Delsarte–Yudin bounds for 68 particles on the sphere S⁴ with the logarithmic repulsion −ln r

N = 68 classical particles lie on the unit sphere in ℝ⁵, and r is the chord between two. The energy E sums −ln r over all 2278 pairs, and E₀ is its minimum.

Bounds are rounded outwards (lower ones down, upper ones up). Gaps come from the printed bounds, and shares of the gap are rounded so that they add up.

With t = x·y = 1 − r²/2, a pair has f(t) = −½ ln(2 − 2t). The zonal polynomials of S⁴ are P₁ = t, P₂ = (5t² − 1)/4, P₃ = (7t³ − 3t)/4, P₄ = (21t⁴ − 14t² + 1)/8, P₅ = (33t⁵ − 30t³ + 5t)/8, P₆ = (429t⁶ − 495t⁴ + 135t² − 5)/64, P₇ = (715t⁷ − 1001t⁵ + 385t³ − 35t)/64, … By the addition theorem, each structure factor S_k = 1 + (1/34) Σ_pairs P_k(t) is a sum of squares. For h = Σ c_k P_k,
E = 2312 c₀ − 34 h(1) + Σ_pairs (f − h) + 34 Σ_(k≥1) c_k S_k,
so E₀ ≥ 2312 c₀ − 34 h(1) if h ≤ f and c₁, c₂, … ≥ 0.

Where should h touch f? The uniform moments are ⟨t^j⟩ = 0, 1/5, 0, 3/35, 0, 1/21, 0, … If S₁ to S_m vanished, a particle's 67 partners would have Σ t^j = 68⟨t^j⟩ − 1 = −1, 63/5, −1, 169/35, −1, 47/21, −1, … up to j = m. Rule m, the Gauss or Radau quadrature for these sums, puts w partners at each root t of a polynomial. As f's derivatives are nonnegative, its Hermite interpolant there is an h ≤ f. Each has c_k ≥ 0, and proves E₀ ≥ 34 Σ w f. The last column is the rule's own 1 + Σ w P_(m+1)(t), which no real configuration can make negative. All entries are calculated from the unrounded t and w.
m | polynomial | t (w) | f(t) | lower bound | S_(m+1)
1 | 67t + 1 | −0.015 (67) | −0.3540 | −807 | −16
2 | (t + 1)(165t − 29) | −1 (10.87), 0.176 (56.13) | −0.6931, −0.2499 | −733.1 | −17
3 | 155t² + 10t − 29 | −0.466 (32.16), 0.401 (34.84) | −0.5378, −0.08992 | −694.7 | −6.3
4 | (t + 1)(203t² − 38t − 29) | −1 (3.08), −0.296 (36.97), 0.483 (26.95) | −0.6931, −0.4761, −0.01674 | −686.44 | −6.0
5 | 168t³ + 35t² − 62t − 5 | −0.684 (13.55), −0.078 (33.76), 0.554 (19.69) | −0.6072, −0.3843, 0.05749 | −682.33 | −1.9
6 | (t + 1)(399t³ + 7t² − 133t − 1) | −1 (0.94), −0.582 (17.18), −0.008 (31.09), 0.572 (17.79) | −0.6931, −0.5761, −0.3503, 0.07824 | −681.685 | 0.29
At m = 7, 189t⁴ + 210t³ − 56t² − 70t − 1 has a root outside (−1, 1). Rule 6 has S₈ = 6.0, S₉ = −0.19, S₁₀ = −0.72, S₁₁ = 0.17, S₁₂ = 2.3.

For an explicit h of degree 6, round the nodes to −1, −0.6, −0.6, 0, 0, 0.6, 0.6 (doubled where h is tangent). Calculated unrounded and shown to 6 decimals, f's divided differences are
order 0: −0.693147, −0.581575, −0.581575, −0.346574, −0.346574, 0.111572, 0.111572
order 1: 0.278929, 0.3125, 0.39167, 0.5, 0.763576, 1.25
order 2: 0.083926, 0.131949, 0.180551, 0.439293, 0.810707
order 3: 0.048023, 0.081002, 0.215618, 0.619024
order 4: 0.032979, 0.112181, 0.336172
order 5: 0.049501, 0.186659
order 6: 0.085724
h = −0.693147 + 0.278929(t + 1) + 0.083926(t + 1)(t + 0.6) + 0.048023(t + 1)(t + 0.6)² + 0.032979(t + 1)(t + 0.6)²t + 0.049501(t + 1)(t + 0.6)²t² + 0.085724(t + 1)(t + 0.6)²t²(t − 0.6)
= −0.346574 + 0.5t + 0.240328t² + 0.148421t³ + 0.162455t⁴ + 0.186659t⁵ + 0.085724t⁶
= −0.280501 + 0.608052 P₁ + 0.310077 P₂ + 0.181778 P₃ + 0.099568 P₄ + 0.045251 P₅ + 0.012789 P₆.
Here f − h = (t + 1)(t + 0.6)²t²(t − 0.6)² f⁽⁷⁾(ξ)/5040 ≥ 0, h(1) = 0.97701 and E₀ ≥ −681.74.

Rule 6 violates S₉ ≥ 0. Linear programs go further, with h ≤ f proved in interval arithmetic.
degree | k > 6 held at S_k ≈ 0 | nearest shells t (w) with w ≥ 0.01, uncertified | lower bound | next S_k ≤ −0.002 (k ≤ 22) | seconds
9 | 9 | −0.58 (17.2), −0.007 (31.03), 0.573 (17.77) | −681.681 | S₁₀ = −0.92 | 0.07
10 | 9, 10 | −0.296 (6.18), 0.018 (27.95), 0.575 (17.48) | −681.636 | S₁₁ = −0.34 | 0.07
11 | 9, 10, 11 | −0.21 (8.62), 0.035 (24.97), 0.576 (17.36) | −681.621 | S₁₅ = −0.085 | 0.07
15 | 9, 10, 11, 15 | −0.187 (8.89), 0.039 (24.18), 0.576 (17.34) | −681.620 | – | 0.06

The best of 1000 numerical descents has, numerically, 33 kinds of site, with t from −0.997 to 0.682. Its verified energy gives −681.620 ≤ E₀ ≤ −681.230. Random positions average −629.82, so the correlation energy (the amount that the upper bound saves) is 51.41. Relative to the correlation energy, the gap is 245% at degree 1, 101% at 2, 26% at 3, 10% at 4, 2.1% at 5, 0.89% at 6, 0.88% at 9, 0.79% at 10, 0.76% at 11 and 0.76% at 15.

Of the remaining gap of 0.390, Σ (f − h) supplies 52.4% (all shares are uncertified, and from unrounded values). Here the trial's pairs are assigned to the relaxed optimum's nearest shell in t:
r | partners, relaxed | partners, trial | share of gap
0.921 | 17.3 | 17.76 | 43.0%
1.387 | 24.2 | 22.5 | 4.4%
1.541 | 8.89 | 8.59 | 0.1%
1.697 | 1.02 | 6.44 | under 0.1%
1.793 | 14.7 | 10.68 | 2.2%
1.997 | 0.89 | 1.03 | 2.7%
The S_k supply 47.6%, with 8.4% from those that the next table leaves out. Forbidding P_k at degree 15 adds the last column to the relative gap. A 0 means zero within the solvers' tolerance.
k | c_k | relaxed S_k | trial S_k | share of gap | loss
1 | 0.607 | 0 | 0 | 0% | 1200%
2 | 0.306 | 0 | 0.00012 | 0.3% | 206%
4 | 0.0938 | 0 | 0.0068 | 5.6% | 23%
5 | 0.0410 | 0 | 0.0067 | 2.4% | 7.8%
6 | 0.0114 | 0 | 0.15 | 15.2% | 0.91%
7 | 0 | 0.66 | 1.4 | 0% | 0
8 | 0 | 5.1 | 3.3 | 0% | 0
9 | 0.00149 | 0 | 0.63 | 8.2% | 0.015%
10 | 0.00267 | 0 | 0.32 | 7.5% | 0.12%

No slack term can exceed the gap, so a ground state has every r ≥ 0.29 (by interval bounds on the last f − h; the trial's least is 0.797) and S₁ ≤ 0.390/(34c₁) ≤ 0.019, or |Σx| ≤ 1.2.